Casimir bounds for Fe₇ as a centred wheel with 6 spokes

All 7 sites are Fe³⁺ (s = 5/2). H = Σ J Sᵢ·Sⱼ over 12 bonds (model values, cm⁻¹):
J = 50 on 1–2, 1–6, 2–3, 3–4, 4–5, 5–6
J = 20 on 1–7, 2–7, 3–7, 4–7, 5–7, 6–7
Bound E₀, the lowest of its 279,936 energies, by splitting H into solvable pieces.

Bounds are rounded outwards (lower ones down, upper ones up). Gaps, the slack and its shares come from the printed numbers.

If H is a sum of pieces, E₀ is at least the sum of their lowest eigenvalues. S(A) sums the spins on the sites A, so S(A)² = Σ s(s+1) + 2Σ Sᵢ·Sⱼ. Two such spins of sizes a and b, coupled to c (written a ⊗ b → c), have S(A)·S(B) = [c(c+1) − a(a+1) − b(b+1)]/2. Images are under the 12 symmetries generated by (2 6)(3 5) and (1 2 3 4 5 6).

Minimizing each bond, E₀ ≥ −6×50×(5/2)×(5/2 + 1) − 6×20×(5/2)×(5/2 + 1) = −3675. That would need S₇·S(1…6) = −6×8.75 = −52.5, below its minimum −40.

A star is a site with some of its neighbours. A linear program shares the couplings among stars:
  20 S₁·S(2,6,7) ≥ −20×(5/2)×(15/2 + 1) = −425; likewise S₂·S(1,3,7), S₃·S(2,4,7), S₄·S(3,5,7), S₅·S(4,6,7) and S₆·S(1,5,7)
  5 S₁·S(2,6) ≥ −5×(5/2)×(5 + 1) = −75; likewise S₂·S(1,3), S₃·S(2,4), S₄·S(3,5), S₅·S(4,6) and S₆·S(1,5)
Pairs in several pieces get their full J: 2×20 + 2×5 = 50 on 1–2 (and pairs equivalent by symmetry). So E₀ ≥ −6×425 − 6×75 = −3000. No weights do better: ⟨Sᵢ·Sⱼ⟩ = −7.5 on 1–2, 1–6, 2–3, 3–4, 4–5, 5–6; −6.25 on 1–7, 2–7, 3–7, 4–7, 5–7, 6–7 obeys all such inequalities at this energy. But it makes S(1,2,7)² = 26.25 + 2×(−7.5 − 2×6.25) = −13.75, below its minimum 0.75.

Adding triangles:
  20 S₁·S(2,6) ≥ −20×(5/2)×(5 + 1) = −300; likewise S₂·S(1,3), S₃·S(2,4), S₄·S(3,5), S₅·S(4,6) and S₆·S(1,5)
  5 S(1,2,7)² ≥ 5×(1/2)×(3/2) = 3.75; likewise S(1,6,7)², S(2,3,7)², S(3,4,7)², S(4,5,7)² and S(5,6,7)²
Pairs in several pieces get their full J: 2×20 + 10 = 50 on 1–2; 2×10 = 20 on 1–7 (and pairs equivalent by symmetry). Subtract the squares' s(s+1) terms, 90×8.75 = 787.5. So E₀ ≥ −6×300 + 6×3.75 − 787.5 = −2565. Bicliques such as S(1,3)·S(2,7) gain nothing.

S(A)², S(B)² and S(A)·S(B) commute, so mixed pieces are solvable too, bonded or not:
  20 S₇·S(1…6) + 14.6 S(1…6)² is least at 5/2 ⊗ 2 → 1/2: 20×(−7) + 14.6×6 = −52.4
  −14.6 S₁·S(3,4,5) + 5.2 S(3,4,5)² is least at 5/2 ⊗ 7/2 → 6: −14.6×8.75 + 5.2×15.75 = −45.85 [6 images]
  −10.4 S₁·S₃ ≥ −10.4×(5/2)×(5/2) = −65; likewise S₁·S₅, S₂·S₄, S₂·S₆, S₃·S₅ and S₄·S₆
Pairs in several pieces get their full J: 29.2 + 2×10.4 = 50 on 1–2; 29.2 + 10.4 − 10.4 − 2×14.6 = 0 on 1–3; 29.2 − 2×14.6 = 0 on 1–4 (and pairs equivalent by symmetry). Subtract the squares' s(s+1) terms, 181.2×8.75 = 1585.5. So E₀ ≥ −52.4 − 6×45.85 − 6×65 − 1585.5 = −2303.

Any state's mean energy bounds E₀ from above. A collinear state with 2, 4, 6 down frustrates 1–7, 3–7, 5–7 and gives −6×312.5 − 3×125 + 3×125 = −1875. In a coupled state Sᵢ acts as gᵢS(A) (projection theorem), with g = 1 at first. Joining A to B adds the energy K times the product S(A)·S(B), where K = Σ J gᵢgⱼ over the bonds between them:
  Align S(1,5) to 5: g = 1/2.
  Align S(2,4) to 5: g = 1/2.
  S(1,5) with S₆, 5 ⊗ 5/2 → 5/2: product (8.75 − 30 − 8.75)/2 = −15, K = 2×50×(1/2) = 50, energy −750; g scales by (30 − 15)/8.75 = 12/7 and −5/7.
  S(1,5,6) with S₃, 5/2 ⊗ 5/2 → 5: product (30 − 8.75 − 8.75)/2 = 6.25, K = 0, energy 0; g scales by 1/2 and 1/2.
  S(1,3,5,6) with S(2,4), 5 ⊗ 5 → 1: product (2 − 30 − 30)/2 = −29, K = 2×50×(3/7)×(1/2) + 2×50×(1/2)×(1/2) = 325/7, energy −9425/7; g scales by 1/2 and 1/2.
  S(1…6) with S₇, 1 ⊗ 5/2 → 3/2: product (3.75 − 2 − 8.75)/2 = −3.5, K = 2×20×(3/14) + 3×20×(1/4) + 20×(−5/28) = 20, energy −70.
So E₀ ≤ −750 − 9425/7 − 70 = −15165/7, with S = 3/2.

method | certified E₀ | relative gap to −2233.0
12 bonds | ≥ −3675.0 | 65%
+ 81 stars | ≥ −3000.0 | 34%
+ 6 triangles | ≥ −2565.0 | 15%
+ 6 bicliques | ≥ −2565.0 | 15%
13 pieces as above | ≥ −2303.0 | 3.1%
best mixed pieces found (<0.1 s) | ≥ −2302.6 | 3.1%
SDP, ⟨O†O⟩ ≥ 0 for O linear in the spins (4 moments, <0.1 s) | ≥ −2677.6 | 20%
SDP, O quadratic (34 moments, <0.1 s) | ≥ −2242.4 | 0.42%
collinear | ≤ −1875.0 | 16%
coupled | ≤ −2166.4 | 3.0%
matrix-product state (54 multiplets kept, S = 1/2, 0.7 s) | ≤ −2233.0 | 0

Uncertified ⟨Sᵢ·Sⱼ⟩, averaged over images, in the matrix-product state (coupled state in brackets): −6.98 (−6.99) on 1–2, −1.17 (−0.58) on 1–7. The last split's slack, −2233 + 2303 = 70, divides among its pieces by how far their means in that state (from unrounded correlations) exceed their minima:
piece | mean | minimum | share with images
−14.6 S₁·S(3,4,5) + 5.2 S(3,4,5)² | −37.9 | −45.85 | 68%
−10.4 S₁·S₃ | −61.3 | −65 | 32%
20 S₇·S(1…6) + 14.6 S(1…6)² | −52.4 | −52.4 | 0%